⁹¹Nb in the f5/2–p3/2–p1/2–g9/2 shell model with a contact force

⁹¹Nb is modelled as 13 protons outside an inert ⁷⁸Ni core, in the finite basis of the orbits 0f5/2, 1p3/2, 1p1/2 and 0g9/2 at ε = 0, 1.1, 2.5 and 4 MeV. They interact only through the contact force −C b³ δ(r₁ − r₂), for oscillator orbitals of length b, with C = 60 MeV. Bound the ground-state energy E, the lowest of 36,998 levels.

Bounds are rounded outwards (lower ones down, upper ones up). Gaps come from the printed numbers, and each set of other percentages is rounded to sum to 100%, counting any unlisted rest.

Some diagonal elements of the interaction V, in MeV:
p3/2–p3/2, J = 0, 2: −2.16, −0.43
p3/2–p1/2, J = 1, 2: 0, −0.86
p3/2–g9/2, J = 3…6: −0.73, 0, −0.23, 0
p1/2–p1/2, J = 0: −1.08
p1/2–g9/2, J = 4, 5: 0, −0.35
g9/2–g9/2, J = 0, 2, 4, 6, 8: −2.87, −0.70, −0.36, −0.21, −0.12
Between J = 0 pairs in f5/2, p3/2, p1/2, g9/2, V ≈ [−2.19, −1.01, −0.71, −2.35; −1.01, −2.16, −1.53, −1.21; −0.71, −1.53, −1.08, −0.85; −2.35, −1.21, −0.85, −2.87].

Average over all determinants of (f5/2)⁶ (p3/2)⁴ (p1/2)² (g9/2)¹. Pair counts times means of the unrounded V are 15·(−0.4378) for f5/2–f5/2, 24·(−0.2054) for f5/2–p3/2, 12·(−0.2054) for f5/2–p1/2, 6·(−0.3040) for f5/2–g9/2, 6·(−0.7203) for p3/2–p3/2, 8·(−0.5402) for p3/2–p1/2, 4·(−0.1910) for p3/2–g9/2, 1·(−1.0804) for p1/2–p1/2 and 2·(−0.1910) for p1/2–g9/2. With Σε = 13.4, this centroid gives E ≤ −13.25.

H is the sum over 78 pairs of V + (ε₁ + ε₂)/12, whose lowest eigenvalues are at least −5.841 (J = 0⁺), −1.709 (J = 0⁺), −1.707 (J = 2⁺), −0.683 (J = 2⁺) and −0.666 (J = 4⁺). So E ≥ 78·(−5.841) ≥ −455.60. By Sasaki's bound one pair state holds at most (13 − 1)/2 = 6 pairs, so filling the multiplets gives E ≥ 6·(−5.841) + 6·(−1.709) + 30·(−1.707) + 30·(−0.683) + 6·(−0.666) ≥ −121.00.

Minimizing ⟨H⟩ over two-body density matrices that obey necessary conditions gives a lower bound. Coupled to good angular momentum, the matrix has 65 entries. D, Q and G require ⟨O†O⟩ ≥ 0 for O = aa, a†a† and a†a, and T1 and T2 require ⟨O†O + OO†⟩ ≥ 0 for a†a†a† and a†a†a, in blocks labelled by the rank and parity of O. Where a row's optimum clearly violates a block not yet imposed, one is named.
conditions | blocks, largest size | E ≥ | gap | violated eigenvalue | time
D | 13, 6 | −455.54 | 20568% | G(1⁺): −7.9 | 20 ms
DQ | 26, 6 | −205.14 | 8867% | G(1⁺): −3.1 | 40 ms
DG | 29, 9 | −19.09 | 173% | Q(0⁺): −0.30 | 60 ms
DQG | 42, 9 | −18.25 | 134% | T2(3/2⁺): −0.044 | 90 ms
+T1 | 63, 16 | −18.22 | 132% | T2(11/2⁺): −0.029 | 0.2 s
+T2 | 88, 50 | −17.77 | 111% | – | 0.9 s
From above, Hartree–Fock (90 ms) gives −13.25 and diagonalization in the better parity sector (18,477 states, 0.7 s) gives −15.39. So −17.77 ≤ E ≤ −15.39 MeV, with the lower bound from the +T2 row, whose own certificate isn't printed. Gaps to that upper bound are shares of 2.14 MeV, the trial state's gain below the centroid.

In the trial state, the DQG certificate's squares make up its gap of 2.86 MeV (G 91%, Q 9%, D under 1%). Of its 16 G blocks, these matter most. Listed, from unrounded values, are the lowest eigenvalue at the DQ optimum, the MeV lost if the block is dropped, its squares' value in the trial state, and the main transitions in its leading square.
block | eigenvalue | loss | value | transitions
(1⁺) | −3.06 | 3.9 | 0.60 | 31% f5/2→f5/2, 16% g9/2→g9/2, 14% p3/2→p3/2
(3⁺) | −3.05 | 0.35 | 0.63 | 48% f5/2→f5/2, 13% p1/2→f5/2, 12% g9/2→g9/2
(2⁻) | −2.80 | 0.25 | 0.18 | 90% g9/2→f5/2, 10% f5/2→g9/2
(3⁻) | −2.89 | 0.10 | 0.14 | 59% g9/2→p3/2, 31% g9/2→f5/2, 7% p3/2→g9/2
(4⁻) | −3.06 | 0.072 | 0.18 | 43% g9/2→p1/2, 38% g9/2→f5/2, 8% g9/2→p3/2
(5⁻) | −3.06 | 0.039 | 0.09 | 47% g9/2→f5/2, 23% g9/2→p3/2, 20% g9/2→p1/2
(2⁺) | −2.90 | 0.019 | 0.03 | 35% p3/2→f5/2, 31% f5/2→p3/2, 23% p1/2→f5/2
(6⁻) | −2.89 | 0.0052 | 0.04 | 90% g9/2→f5/2, 8% g9/2→p3/2

The orbits' occupations (uncertified), and the number of pairs in the fullest J = 0 state, with I the total spin:
optimum | f5/2 | p3/2 | p1/2 | g9/2 | pairs | ⟨I²⟩
DQ | 3.80 | 2.43 | 1.13 | 5.64 | 36.18 | −935.9
DQG | 5.47 | 3.60 | 1.62 | 2.32 | 2.12 | 0.0
+T1 | 5.48 | 3.60 | 1.62 | 2.30 | 2.11 | 0.0
+T2 | 5.50 | 3.61 | 1.61 | 2.28 | 2.08 | 0.2
Hartree–Fock | 6.00 | 4.00 | 2.00 | 1.00 | 1.00 | 24.8
diagonalization | 5.61 | 3.69 | 1.67 | 2.03 | 1.59 | 24.8
The +T2 optimum is still no state, as an odd number of nucleons has ⟨I²⟩ ≥ 3/4.

With ⟨H⟩ ≤ −15.39 added, the last rung proves that the lowest state has, on average, 4.07 to 6.00 nucleons in f5/2, 2.11 to 4.00 in p3/2, 0.20 to 2.00 in p1/2 and 1.13 to 4.58 in g9/2.